Charge transfer with four strictly correlated electrons on 8 sites of a square lattice

A finite lattice model has four electrons, at most one per site. The sites are A (1,0), B (1,1), C (1,2), D (2,2), E (3,2), F (0,3), G (1,3), H (2,3):

    A
    B
    C D E
  F G H

The Coulomb pair energy 60/r is rounded to w = 60, 42, 30, 27, 21, 20, 19 at squared distances r² = 1, 2, 4, 5, 8, 9, 10. For 0 ≤ x ≤ 0.8 the mean occupations are ρ = A 0.4, B 0.9 − x, C 0.2 + x, D 1 − x, E 0.2, F 0.5, G 0.7, H 0.1 + x. A plan is a mixture of configurations (lists of occupied sites) with these means, and V(x) is the least mean repulsion of any plan.

The pair energies are
   B  C  D  E  F  G  H
A 60 30 27 21 19 20 19
B    60 42 27 27 30 27
C       60 30 42 60 42
D          60 27 42 60
E             19 27 42
F                60 30
G                   60

Lower bounds. For a potential u on the sites, let c be the least of repulsion minus summed u over the 70 configurations. Averaging over a plan gives V(x) ≥ c + Σ u_i ρ_i(x), a line of slope u_C + u_H − u_B − u_D. Each u below is optimal at the stated x, and a configuration that attains c is in brackets.
1. At x = 0, u = (0, 53, 71, 65, 7, 7, 41, 26) has c = 221 − 159 = 62 (ABDG) and Σuρ = 163.1 − 21x, so V ≥ 225.1 − 21x.
2. At x = 0.8, u = (0, 48, 111, 81, 25, 63, 114, 84) has c = 231 − 309 = −78 (ACGH) and Σuρ = 271.1 + 66x, so V ≥ 193.1 + 66x.
3. Lines 1 and 2 cross at x ≈ 0.37, where u = (0, 46, 89, 74, 23, 32, 80, 65) has c = 239 − 243 = −4 (ACDG) and Σuρ = 216.3 + 34x, so V ≥ 212.3 + 34x.
4. Lines 1 and 3 cross at x ≈ 0.23, where u = (2, 48, 66, 51, 0, 9, 57, 42) has c = 221 − 158 = 63 (ABDG) and Σuρ = 156.8 + 9x, so V ≥ 219.8 + 9x.
5. Lines 2 and 3 cross at x = 0.6, where u = (0, 48, 111, 81, 25, 52, 103, 73) has c = 239 − 295 = −56 (ACDG) and Σuρ = 256.8 + 55x, so V ≥ 200.8 + 55x.
6. Lines 1 and 4 cross at x ≈ 0.18, where u = (0, 46, 64, 58, 7, 7, 41, 26) has c = 221 − 145 = 76 (ABDG) and Σuρ = 148.4 − 14x, so V ≥ 224.4 − 14x.
7. Lines 3 and 5 cross at x ≈ 0.55, where u = (0, 48, 99, 81, 25, 40, 91, 73) has c = 239 − 271 = −32 (ACDG) and Σuρ = 240 + 43x, so V ≥ 208 + 43x.
8. Lines 3 and 7 cross at x ≈ 0.48, where u = (0, 46, 90, 74, 23, 33, 82, 66) has c = 239 − 246 = −7 (ACDG) and Σuρ = 218.5 + 36x, so V ≥ 211.5 + 36x.

Upper bounds. At both ends, and wherever the highest line changes, a plan attains it:
x = 0: 0.3 ABDG + 0.2 BDEG + 0.2 BDFG + 0.1 ACDF + 0.1 BCDF + 0.1 BDFH costs 0.3·221 + 0.2·228 + 0.2·228 + 0.1·205 + 0.1·258 + 0.1·213 = 225.1.
Lines 1 and 6, x = 0.7/7 = 0.1: 0.2 ABDG + 0.2 BDFG + 0.2 BDFH + 0.1 ACDF + 0.1 ACDG + 0.1 BCEG + 0.1 BDEG costs 0.2·221 + 0.2·228 + 0.2·213 + 0.1·205 + 0.1·239 + 0.1·234 + 0.1·228 = 223.
Lines 6 and 4, x = 4.6/23 = 0.2: 0.3 BDFH + 0.2 ACDG + 0.2 BDFG + 0.1 ABDG + 0.1 ACEG + 0.1 BCEG costs 0.3·213 + 0.2·239 + 0.2·228 + 0.1·221 + 0.1·188 + 0.1·234 = 221.6.
Lines 4 and 3, x = 7.5/25 = 0.3: 0.2 ACDG + 0.2 BDFG + 0.2 BDFH + 0.1 ACEG + 0.1 ACFH + 0.1 BCEG + 0.1 BDGH costs 0.2·239 + 0.2·228 + 0.2·213 + 0.1·188 + 0.1·182 + 0.1·234 + 0.1·261 = 222.5.
Lines 3 and 8, x = 0.8/2 = 0.4: 0.2 ACDG + 0.2 ACFH + 0.2 BDFG + 0.2 BDGH + 0.1 BCEG + 0.1 CEFH costs 0.2·239 + 0.2·182 + 0.2·228 + 0.2·261 + 0.1·234 + 0.1·205 = 225.9.
Lines 8 and 7, x = 3.5/7 = 0.5: 0.2 ACDG + 0.2 ACGH + 0.2 BDFG + 0.2 CEFH + 0.1 BCFH + 0.1 BDGH costs 0.2·239 + 0.2·231 + 0.2·228 + 0.2·205 + 0.1·228 + 0.1·261 = 229.5.
Lines 7 and 5, x = 7.2/12 = 0.6: 0.3 ACGH + 0.2 BDFG + 0.2 CEFH + 0.1 ACDG + 0.1 BCGH + 0.1 CDFH costs 0.3·231 + 0.2·228 + 0.2·205 + 0.1·239 + 0.1·279 + 0.1·261 = 233.8.
Lines 5 and 2, x = 7.7/11 = 0.7: 0.4 ACGH + 0.2 CEFH + 0.1 BCGH + 0.1 BDFG + 0.1 CDFG + 0.1 CDFH costs 0.4·231 + 0.2·205 + 0.1·279 + 0.1·228 + 0.1·291 + 0.1·261 = 239.3.
x = 0.8: 0.4 ACGH + 0.2 CEFH + 0.1 BCGH + 0.1 CDFG + 0.1 CDFH + 0.1 CFGH costs 0.4·231 + 0.2·205 + 0.1·279 + 0.1·291 + 0.1·261 + 0.1·294 = 245.9.
Mixing neighbouring plans attains it in between, so V is exact throughout. Its greatest sag below its end-to-end chord is 10.4, and relative to that the largest gap was 71% with 2 lines, 16% with 3, 11% with 4, 6.0% with 5 or 6 and 1.5% with 7.

At a kink two potentials are optimal, so their difference stops a combination of counts n from fluctuating:
x | slope | in every optimal plan
0.1 | −21 → −14 | n(BCD) = 2
0.2 | −14 → 9 | 14n(GH) − 9n(DE) = 5
0.3 | 9 → 34 | n(AB) = 1
0.4 | 34 → 36 | 2n(G) + n(CFH) = 3
0.5 | 36 → 43 | 2n(CG) − 5n(BE) − 7n(A) = −3, and also n(ABE) = 1
0.6 | 43 → 55 | n(CFG) = 2
0.7 | 55 → 66 | n(FGH) = 2
For any bias b between 9 and 34, V(x) − bx is least at x = 0.3.